Error bounds on the dipole moment μ_z of cyanogen chloride

Cyanogen chloride, ClCN, is linear, in the order Cl–C–N along z. It has Cl–C = 1.64 Å and C–N = 1.16 Å. Ĥ is the Coulomb Hamiltonian of 16 electrons (14 more are frozen) in 11 orbitals: 6σ² 7σ² 8σ² 2π⁴ 9σ² 3π⁴ of Hartree–Fock (RHF) in cc-pVDZ, and the lowest 3 of the 4 virtual combinations closest to the STO-3G space. Its rounded integrals define a finite-basis problem, not the continuum one. Energies are in mEh, with totals counted from E(RHF) = −551.789 Eh. The Fock levels are 6σ −1273 (37% on N), 7σ −1196 (51% on Cl), 8σ −752 (64% on Cl), 2π −596 (61% on Cl), 9σ −585 (88% on N), 3π −465 (42% on N), 10σ 271 (49% on C) and 4π 288 (51% on C). Percentages are uncertified weights of orbitals on atoms and, below, of vectors in excitations i → a of the RHF determinant (only the largest are listed).

ψ is the lowest of 2377 ¹A₁ states (in C₂v), and A is the dipole moment μ_z, Σqz over all charges q, about the centre of nuclear charge (in D). Operators are projected on these states. Enclose ⟨A⟩ in ψ from the means E, a and standard deviations σ, Δ of Ĥ, A in trial states φ: configuration interaction truncated by excitation rank. A sharp floor under the second level may be used. Bounds are rounded outwards. Widths are taken from the printed bounds; other table entries, intermediate steps and diagnostics use unrounded values.

As an exception, ratios quoted in the text come from the printed numbers. Bounds on sin θ and the margin after ± are rounded up, and the worst-case cos θ down.

The one-electron matrix of A has the rounded eigenvalues −10.54, −8.71 (×2), −6.2, −3.15 (×2), −1.7, 2.55, 4.67 (×2), 7.04, and the frozen electrons add 23.34. Filling the unrounded ones from either end with 8 pairs gives A₋ = −55.9 ≤ A ≤ A₊ = 32.8. Shell by shell, RHF gives 23.337 (frozen electrons) − 2×3.106 (6σ) − 2×0.274 (7σ) + 2×2.793 (8σ) + 4×0.867 (2π) − 2×8.908 (9σ) − 4×2.667 (3π) ≈ −2.85. The determinant's Δ² = 4×3.24² (3π → 4π) + 2×2.68² (8σ → 10σ) + 2×1.96² (9σ → 10σ) + … ≈ 8.05², and its σ² = 416² is 31% 3π² → 4π², 20% 2π 3π → 4π² and 9.2% 2π² → 4π². The second ¹A₁ level (88% 3π → 4π), rounded down, is β = 271. A verified Cholesky factorization of Ĥ − β plus a rank-one term proves that only ψ lies below it (this step needs the whole matrix, and is not timed below).

Write ψ = φ cos θ + χ sin θ, with χ ⊥ φ. Any admixture of levels above β adds to the spread of φ's energy, so (Temple, Eckart) tan θ ≤ σ/(β − E), which for CISD is 137.3/(271 + 109.3): at worst, sin θ = 0.340 and cos θ = 0.9404. If B ⪰ 0 has mean b in φ, Cauchy–Schwarz gives ⟨B⟩ ≥ ⟨ψ|B|φ⟩²/b ≥ (b cos θ − Δ sin θ)²/b for a positive bracket (Weinhold). Here a = −2.68 and Δ = 6.880. For B = A + 55.9 the bracket is 53.22×0.9404 − 6.880×0.340 = 47.71, so ⟨A⟩ ≥ −55.9 + 47.71²/53.22 ≈ −13.2. For B = 32.8 − A the bracket is 35.48×0.9404 − 6.880×0.340 = 31.03, so ⟨A⟩ ≤ 32.8 − 31.03²/35.48 ≈ 5.7. Without Δ, the bound a ± (A₊ − A₋) sin θ = −2.68 ± 30.2 is 3.2 times as wide.

The same steps for each trial state, with the milliseconds taken to find it, give:
φ | dimension | ms | E | σ | a | Δ | sin θ ≤ | lower | upper
RHF | 1 | <0.1 | 0.0 | 416 | −2.85 | 8.05 | 0.839 | −46.7 | 28.3
CISD | 97 | 0.5 | −109.3 | 137 | −2.68 | 6.88 | 0.340 | −13.2 | 5.7
CISDT | 449 | 7 | −111.1 | 119 | −2.76 | 6.80 | 0.299 | −11.3 | 4.2
CISDTQ | 1281 | 150 | −117.0 | 25.0 | −2.71 | 6.69 | 0.0645 | −3.8 | −1.7
CISDTQ5 | 2049 | 570 | −117.2 | 14.2 | −2.71 | 6.68 | 0.0365 | −3.3 | −2.1

Every interval contains the RHF value, −2.85, so the direction of the correlation shift is not decided. ⟨A⟩ is negative, as CISDTQ is the first to prove, so that the N end is the negative one. The width at CISDTQ5 is 8.5 times 0.141, the distance from RHF's −2.853 to the uncertified true −2.712.

Diagonalization (uncertified) gives E₀ = −117.23 and ⟨A⟩ = −2.712, and locates the slack. For some of the trial states, the table compares the bound on sin θ that an exact E₀ would allow with the true value, and then shows what the error χ is made of and how much it changes ⟨A⟩:
φ | E − E₀ | Eckart's √((E − E₀)/(β − E₀)) | true sin θ | χ | unsigned cosine of χ and (A − a)φ | linear term, sin 2θ ⟨χ, Aφ⟩ | ⟨A⟩ − a
CISD | 7.9 | 0.15 | 0.063 | 68% quadruples | 0.043 | −0.037 | −0.028
CISDT | 6.1 | 0.13 | 0.055 | 90% quadruples | 0.061 | 0.046 | 0.051
CISDTQ | 0.19 | 0.023 | 0.0080 | 68% 5-fold excitations | 0.042 | −0.0044 | −0.0042
CISDTQ5 | 0.058 | 0.013 | 0.0042 | 97% 6-fold excitations | 0.0064 | 0.00036 | 0.00038

At CISDT, the bound on sin θ is 5.4 times the truth: it allows for an error only 388 above E₀, while the root-mean-square excitation is 2170. For CISDT, (A − a)φ is 88% singles and χ mainly quadruples, and taking the two as parallel overstates the linear term 16-fold.

With CISDTQ5's sin θ ≤ 0.0365, other observables are bounded too:
observable | range | RHF | a | Δ | lower | upper
electron repulsion, Σ1/r_ij over pairs of the 16 active electrons (in Eh) | [41.5, 54.8] | 42.88 | 42.74 | 0.625 | 42.69 | 42.81
inverse-distance sum at N, Σ1/r over the active electrons, with r measured from the N nucleus (in a₀⁻¹) | [5.64, 10.76] | 8.172 | 8.171 | 0.517 | 8.129 | 8.212

Varying C–N, with new orbitals, CISDTQ5 gives:
C–N | β − E | σ | sin θ ≤ | range | a | Δ | lower | upper
1.00 Å | 464 | 10.5 | 0.0227 | [−53.8, 30.9] | −2.49 | 6.32 | −2.81 | −2.18
1.16 Å | 388 | 14.2 | 0.0365 | [−55.9, 32.8] | −2.7 | 6.68 | −3.3 | −2.1
1.40 Å | 265 | 21.1 | 0.0795 | [−59.8, 34.9] | −2.8 | 7.20 | −4.4 | −1.4
1.60 Å | 193 | 26.6 | 0.137 | [−64, 35.5] | −2.8 | 7.51 | −6.0 | 0.0
1.90 Å | 104 | 18.0 | 0.171 | [−70, 38] | −2.8 | 7.66 | −7.4 | 1.0